Temple's bound with a proved gap for a 12-site piece of the triangular lattice in the Hubbard model

The sites, with one orbital each, lie on a triangular grid:

   1           2
 3   4   5   6   7   8
       9          10  11  12

The 16 nearest-neighbour bonds are 3–4–5–6–7–8, 10–11–12, 1–3, 1–4, 2–6, 2–7, 4–9, 5–9, 7–10, 8–10 and 8–11. The Hamiltonian is H = −t Σ hᵢⱼ + U Σ nᵢ↑nᵢ↓, where hᵢⱼ = Σσ (c†ᵢσ cⱼσ + h.c.) hops along a bond. Here t = 1 and U = 2, so energies are in units of t.

With three electrons and total spin 1/2, this finite lattice model has 572 multiplets, with energies E₀ ≤ E₁ ≤ …. We bound E₀ from both sides, using only products of the Hamiltonian with vectors.

Bounds are rounded outwards: lower ones (including Temple's ρ) down, and upper ones (the mean energies) up. Differences and percentages come from the printed numbers.

Temple's inequality says that a state with mean energy m and variance σ² gives E₀ ≥ m − σ²/(ρ − m), provided that m < ρ ≤ E₁. It follows from ⟨(H − E₀)(H − ρ)⟩ ≥ 0. A Ritz value for E₁ is an upper bound, so it can't serve as ρ. But the repulsion is positive, so no level Eⱼ falls as U grows, and at U = 0 all are known. The one-electron levels are −2.951, −2.595, −1.732, −1, −0.426, 0.535, 1 (three times), 1.416, 1.732 and 2.021. Listing their occupations from the lowest up, the free doublets begin:

level | occupations | energy
E₀ | 21 | −8.497
E₁ | 12 | −8.141
E₂ | 201 | −7.634
E₃–E₄ | 111 | −7.278
E₅ | 021 | −6.922

The free E₁ gives ρ = −8.141, but at U = 2 the best trial state has m = −8.194079, which leaves little room. So start from E₂ ≥ −7.635 and raise U in steps, with the start and the steps planned from the numerical low spectrum up to the final U. Eⱼ ≥ x means that at most j levels lie below x, so finding i of them in a window under x leaves at most j − i below the window, there and at all larger U. Residuals verify each value to 10⁻⁴ (<0.01 s in all, without the planning).

U | known | eigenvalues found below that | conclusion
2 | E₂ ≥ −7.635 | −7.8113 | E₁ ≥ −7.812

So ρ = −7.812 is valid at U = 2. The trial states are Lanczos vectors grown from the free ground doublet, which has Σ⟨nᵢ↑nᵢ↓⟩ = 2×0.001 + 0.006 + 2×0.013 + 0.010 + 0.061 + 2×0.037 + 0.003 + 0.014 + 0.0002 ≈ 0.196, and so m ≈ −8.497 + 2×0.196. The tridiagonal matrix begins with −8.10, 0.30, −3.37, −1.85, −2.49 on its diagonal and 0.79, 2.32, 2.33, 2.37 beside it. Lehmann's bound is Temple's for the vector of the same Krylov space that makes it highest. Widths are shares of the 0.0901 that m gains in all.

Lanczos steps | m ≥ E₀ | σ² | ρ − m | Temple | width | Lehmann | width
0 | −8.104 | 0.631 | 0.292 | −10.27 | 2404% | −10.27 | 2404%
1 | −8.178 | 0.0469 | 0.366 | −8.31 | 147% | −8.30 | 135%
2 | −8.190 | 0.0144 | 0.378 | −8.229 | 43% | −8.219 | 32%
3 | −8.19299 | 0.00314 | 0.38099 | −8.2013 | 9.2% | −8.1992 | 6.9%
4 | −8.19367 | 0.00102 | 0.38167 | −8.1964 | 3.0% | −8.1955 | 2.0%
6 | −8.19399 | 0.000264 | 0.38199 | −8.19469 | 0.78% | −8.19434 | 0.39%
8 | −8.1940599 | 0.000033 | 0.3820599 | −8.194147 | 0.097% | −8.194109 | 0.054%
10 | −8.1940718 | 0.000021 | 0.3820718 | −8.194127 | 0.061% | −8.194086 | 0.016%
12 | −8.194079 | 0.0000065 | 0.382079 | −8.194097 | 0.020% | −8.194084 | 0.0055%

Taking E₀ ≈ −8.194079, after one step the upper bound is off by 0.016 and Temple's by 0.12. The inequality allows the admixed states to sit at ρ, 0.382 above E₀, while their typical excitation energy σ²/(m − E₀) is 0.0469/0.016 ≈ 2.9. Temple's last bound is −8.194097, and Lehmann's best gives −8.194084 ≤ E₀ ≤ −8.194079. This doublet is nondegenerate, with the next at least 0.382079 higher.